Quantum bond vibrations in an acyclic C₁₁H₁₃⁻ skeleton

In a Su–Schrieffer–Heeger model without Coulomb terms, 12 π electrons in all, each of spin ½, move on 11 carbon atoms, bonded along 1–2–3–4–5–6–7, 2–11, 3–10, 5–8–9. The one-electron matrix h has −t on each of the 10 bonds, and each t is the coordinate of its own untruncated oscillator, with the potential (t − 1)²/κ and the quantum ω. In units of an unstrained bond's hopping, κ = 1 and ω = 0.1. Enclose the ground energy E, counted from the free oscillators' zero-point energy.

Bounds are rounded outwards (lower ones down, upper ones up), and both terms of a bond's energy are rounded so as to lower it. The tables' gaps come from the printed numbers.

At t = 1, det(x + h) = x(x − 1)²(x + 1)²(x⁶ − 8x⁴ + 16x² − 2). The occupied Hückel levels are −2.158, −1.792, −1.000, −1.000, −0.366, 0, which before rounding give −12.631. A Lewis structure that doubles 2–11, 3–10, 4–5, 6–7, 8–9, at t = 2, gives E ≤ −5·3 = −15.

At any geometry the electrons' energy is at least −tr|X| + μ, with X = h − μ, and tr|X| ≤ tr(A + XA⁻¹X)/2 for every matrix A > 0. That is quadratic in the t's, so H lies above a set of softened harmonic oscillators. For μ = 0 and a diagonal A, each atom adds −A/2. A bond gains −ct², with c the mean of 1/A on its two atoms, and its ground energy is −c/(1 − κc) + (ω/2)(√(1 − κc) − 1).
A = 2.4, as in McClelland's bound, gives E ≥ −11·1.2 − 10(0.7143 + 0.0119) = −20.462. Better, take A = 1.9 on the five atoms with one bond, 2.4 on the three atoms with two bonds and 2.9 on the three atoms with three bonds:
two bonds of type 1–2: c = 215/456, 1 − κc = 241/456, energy −0.8922 − 0.0137
three bonds of type 1–3: c = 240/551, 1 − κc = 311/551, energy −0.7718 − 0.0125
four bonds of type 2–3: c = 265/696, 1 − κc = 431/696, energy −0.6149 − 0.0107
one bond of type 3–3: c = 10/29, 1 − κc = 19/29, energy −0.5264 − 0.0096
So E ≥ −(5·1.9 + 3·2.4 + 3·2.9)/2 − 2·0.9059 − 3·0.7843 − 4·0.6256 − 1·0.536 = −19.9031.

From above, relaxing the bonds to t = 1 + κp, with p the bond order, moves the levels to −3.34, −2.82, −1.94, −1.83, −0.93, 0, at an elastic cost of 4.610. From the unrounded levels, that determinant gives E ≤ −17.119, and mixing in states with one phonon and one electron–hole pair gives E ≤ −17.154 (30 ms). The unrounded levels' HOMO–LUMO gap goes from 0.366 to 0.930. The tables give upper minus lower bound relative to the upper bound's gain over Hückel, here 4.523. The choice A = |X|, with μ at the Fermi level, makes the inequality exact at one geometry. At the relaxed one its diagonal is 1.38, 2.63, 2.51, 2.02, 2.41, 2.26, 1.83, 2.26, 1.83, 1.69, 1.38. The first two rows are worked above, and the last bound is a separate certificate with a full matrix A.
A | E ≥ | gap
a number | −20.462 | 73%
by number of bonds | −19.9031 | 61%
|X| with every t ≈ 1.63 | no bound: the oscillators are unstable | undefined
|X| at the relaxed geometry | no bound: the oscillators are unstable | undefined
optimized (90 ms) | −17.368 | 4.7%

The optimized A leaves frequencies of 0.14, 0.29, 0.43, 0.48, 0.56, 0.67, 0.73, 0.73, 0.77, 0.80 times ω. Against the determinant it loses 0.249, 11% of that in the potential's minimum and 89% in zero-point energy, while the phonon admixture gains 0.035. Uncertified:
bonds | Hückel p | relaxed t | mean t in the lower bound
1–2, 2–11 | 0.66 | 1.68 | 1.67
2–3 | 0.35 | 1.27 | 1.27
3–4 | 0.47 | 1.36 | 1.40
3–10 | 0.80 | 1.89 | 1.85
4–5 | 0.72 | 1.84 | 1.77
5–6, 5–8 | 0.43 | 1.33 | 1.35
6–7, 8–9 | 0.89 | 1.94 | 1.92

one change | range of relaxed t | E ≥, relaxed A | E ≥, optimized A | E ≤ | gap
ω = 0.03 | as above | unstable | −17.206 | −17.130 | 1.7%
ω = 0.3 | as above | unstable | −17.777 | −17.217 | 12%
ω = 0.5 | as above | unstable | −18.149 | −17.273 | 19%
ω = 1 | as above | unstable | −18.992 | −17.387 | 34%
κ = 0.1 | 1.03 to 1.09 | −13.101 | −13.101 | −13.072 | 6.6%
κ = 0.2 | 1.07 to 1.18 | −13.572 | −13.570 | −13.517 | 6.0%
κ = 0.3 | 1.10 to 1.27 | −14.043 | −14.040 | −13.964 | 5.7%
κ = 1.2 | 1.31 to 2.14 | unstable | −18.336 | −18.084 | 4.6%
κ = 1.5 | 1.36 to 2.43 | unstable | −19.806 | −19.490 | 4.6%